Free energy of the repulsive lattice gas on the triangular lattice

The infinite triangular lattice has a site at each integer (x,y). Bonds join sites that differ by (1,0), (0,1) or (1,−1). Each site holds n = 0 or 1 particles. The Boltzmann weight has a factor (1/2)^(nᵢnⱼ) for each bond. Z sums these weights on a box of N sites with free boundaries. Bound p = lim (ln Z)/N, which is −βf per site.

Bounds are rounded outwards (lower ones down, upper ones up). Gaps and percentages come from the printed numbers.

Give the states 0, 1 independent probabilities (3/4, 1/4) on every site. By Gibbs–Bogoliubov, p is at least any state's entropy plus its mean log weight, here 0.5623 + (3/16) ln(1/2), so p ≥ 0.4323.

Order the sites by y, then x, and write the weight as a product of one factor W per site, which depends on that site and on a few earlier ones, its shield. Summing over the last site turns its W into a number R(shield), and so on backwards, so each site multiplies Z by between min R and max R. Moving a positive factor from some sites in one W to their translates in another leaves p unchanged, and can make R more even. Site 0 is the origin, and its shield is the first k of 1, 2, … = (−1,0), (1,−1), (0,−1), (2,−1), (3,−1), (−2,0), (4,−1), (−3,0), (5,−1), (−4,0), (6,−1), (−5,0).

With nothing moved, only the sites that interact with site 0 matter.
W = (1/2)^(n₀n₁ + n₀n₂ + n₀n₃), so R(000) = 2, R(001) = R(010) = R(100) = 1 + 1/2 = 3/2, R(011) = R(101) = R(110) = 1 + 1/4 = 5/4, R(111) = 1 + 1/8 = 9/8.
Hence 9/8 ≤ e^p ≤ 2, and 0.117 ≤ p ≤ 0.694.

At k = 3, move factors from 1 to 0; 2 to 0; 3 to 0; 1,3 to 0,2 and 2,3 to 0,1.
W = (1/2)^(n₀n₁ + n₀n₂ + n₀n₃) · (6/7)^(2n₀ − n₁ − n₂) · (13/16)^(n₀ − n₃) · (27/25)^(n₀n₁ + n₀n₂ − n₁n₃ − n₂n₃), so R(000) = 1 + 0.597 = 1.597, R(001) = 1.231 + 0.367 = 1.598, R(010) = R(100) = 1.167 + 0.376 = 1.543, R(011) = R(101) = 1.330 + 0.214 = 1.544, R(110) = 1.361 + 0.237 = 1.598, R(111) = 1.436 + 0.125 = 1.561.
Hence, rounding outwards, 1.542 ≤ e^p ≤ 1.599, and 0.433 ≤ p ≤ 0.470.

Next, arbitrary moved factors are optimized for each side separately, the lower one by a local search. The upper bound is then the Markov entropy decomposition, which replaces the entropy per site by that of a site given its shield. Gaps are relative to Δ = p − 0.1733, the gain over uniformly random states, which is 0.281 at the midpoint of the best bounds.
k | shield states | p ≥ | p ≤ | gap/Δ | time
3 | 8 | 0.449 | 0.468 | 6.8% | 0.2 s
4 | 16 | 0.4532 | 0.4560 | 1.0% | 0.2 s
5 | 32 | 0.4532 | 0.4555 | 0.82% | 0.2 s
6 | 64 | 0.45460 | 0.45488 | 0.10% | 0.3 s
8 | 256 | 0.454713 | 0.454736 | 0.0082% | 0.5 s
10 | 1,024 | 0.4547255 | 0.4547272 | 0.00060% | 2 s
12 | 4,096 | 0.45472617 | 0.45472632 | 5.3×10⁻⁵% | 30 s

Adding (−2,0) at k = 6 divides the gap by 8.2, while adding (3,−1) at k = 5 removes 18% of it. The Bethe approximation, 0.4581, lies 1.2% of Δ above the best upper bound. At k = 8, the upper bound is 0.694 with nothing moved, 0.5033 with one-site factors, 0.455170 with pairs, 0.454743 with triples and 0.454736 with four-site factors, as with all factors.

The local distribution that attains the k = 12 upper bound has, uncertified, ⟨nᵢnⱼ⟩ = 0.052 and ⟨nᵢ⟩ = 0.268, against 0.063 and 0.250 in the product state. With an added weight w^(nᵢ) for each site, the bounds on p are these.
w | product state ≥ | k = 8 ≥ | k = 8 ≤
4/5 | 0.377 | 0.397589 | 0.397606
7/8 | 0.398 | 0.419907 | 0.419926
10/11 | 0.408 | 0.429679 | 0.429699
1 | 0.432 | 0.454713 | 0.454736
11/10 | 0.457 | 0.480704 | 0.480730
8/7 | 0.467 | 0.491397 | 0.491425
5/4 | 0.492 | 0.517081 | 0.517111